Torsional levels of 2-(thiazol-2-yl)pyridine

Let φ be the S–C–C–N dihedral angle of 2-(thiazol-2-yl)pyridine (SMILES c1ccc(-c2nccs2)nc1). In cm⁻¹, on 2π-periodic functions,

H = −F d²/dφ² + V, F = 0.375, V = 1982 − 998 cos φ − 878 cos 2φ − 185 cos 3φ + 97 cos 4φ − 18 cos 5φ.

V was fitted to MP2/def2-TZVP energies along a relaxed scan (rms error 10 cm⁻¹), and F to the inverse reduced moment of inertia; the rounded numbers define H. Let E₀ < E₁ < … be the levels whose states are even in φ. Bound the ground level E₀ and the spacings above it, and find what they prove about the shape of 2-(thiazol-2-yl)pyridine. All claims are about this model, not about experiment.

Bounds, including derived ones, the tabulated min U and any figure marked "at least" or "at most", are rounded outwards (lower ones down, upper ones up). Percentages come from the printed numbers.

Between 0° and 180°, V peaks at 96° (2985.6) and 180° (2402.0). The well at 0° has V = 0.0000 and V″ = 5073.000, so its harmonic quantum is √(2·0.375·5073.000) = 61.6827 and its harmonic ground level 30.8414. The well at 153° has V = 2341.3360 and V″ = 1766.690, so its harmonic quantum is √(2·0.375·1766.690) = 36.4008 and its harmonic ground level 2359.5364.

For any S(φ), Barta's inequality with exp S gives E₀ ≥ min U, where U = V − 0.375(S″ + S′²). A cosine series S makes U a polynomial in cos φ, whose minimum is checked by Sturm's theorem.

S = 82.02 cos φ gives U ≈ 720.6349 − 967.2425 cos φ + 383.3651 cos 2φ − 185.0000 cos 3φ + 97.0000 cos 4φ − 18.0000 cos 5φ, with the minimum 30.7534 at 4°.

S = 87.174468 cos φ − 1.283502 cos 2φ gives a U with the minima 30.765172 at 0° and 30.765172 at 8°.

cosines in S | best min U found | distance to the upper bound 30.765246, relative to the zero-point energy 30.8 | time
1 | 30.753 | 0.040% | 80 ms
2 | 30.765172 | 0.00024% | 100 ms

Excited levels need another argument. Keep cos mφ for m ≤ M. Within the omitted waves H ≥ 0.375m², and only the first 5 of them couple back, so a finite matrix bounds every level from below. That floor passes E₂₂ only from m ≈ √(2359/0.375) = 79.3. The upper ends are Ritz values, and the results after this table use M = 108. Rows that would repeat the one above are left out.

M | E₀ | E₂₂ | time
24 | [−175, 31] | [360, 2975] | 20 ms
36 | [30.76503, 30.76527] | [693, 2624] | 30 ms
48 | [30.765245, 30.765246] | [1134, 2510] | 50 ms
60 | [30.765245, 30.765246] | [1683, 2411] | 70 ms
72 | [30.765245, 30.765246] | [2165, 2373] | 90 ms
84 | [30.765245, 30.765246] | [2313, 2359] | 100 ms
96 | [30.765245, 30.765246] | [2358.677860, 2358.677861] | 200 ms

In this table Barta's bound with 2 cosines is passed at M = 48. The lowest harmonic level, 30.8414, is too high by at least 0.076.

With E₁ in [153.2145, 153.2146], the spacing E₁ − E₀ is 122.44 to 122.45. The same truncation works in the other sector, where the bounds are subtracted before rounding. Among sin mφ, the lowest level is 61.377 to 61.378 above E₀. E₀ is about 2371.2 below the lowest peak, at 180°.

Which levels belong to the well at 153°? A Ritz vector's residual, over the certified distance to the neighbouring levels, bounds the error in any probability (Davis–Kahan), here by 2×10⁻⁷. The weights from 96° to 180°, with its symmetric images, are:

level | energy | weight
E₀ | [30.765245, 30.765246] | ≤ 0.001
E₁ | [153.2145, 153.2146] | ≤ 0.001
E₂ | [274.4320, 274.4321] | ≤ 0.001
E₁₉ | [2121.3485, 2121.3486] | ≤ 0.001
E₂₀ | [2214.7603, 2214.7604] | ≤ 0.001
E₂₁ | [2305.9640, 2305.9641] | ≤ 0.001
E₂₂ | [2358.677860, 2358.677861] | ≥ 0.999

The omitted levels, E₃ to E₁₈, have weights of at most 0.001. So E₂₂ is the first of these levels to lie mostly in that range, and it is below the well's rim, 2985.6. That conformer of 2-(thiazol-2-yl)pyridine is 2327.9 to 2328.0 cm⁻¹ above the ground level. Against the well at 0°, the minima alone would say 2341.34, and the harmonic levels 2328.70.

Gaps and ratios use the printed bounds unless stated. Intermediate decimals and uncertified values are each rounded from full precision, but the harmonic levels and the differences between wells use the printed ones.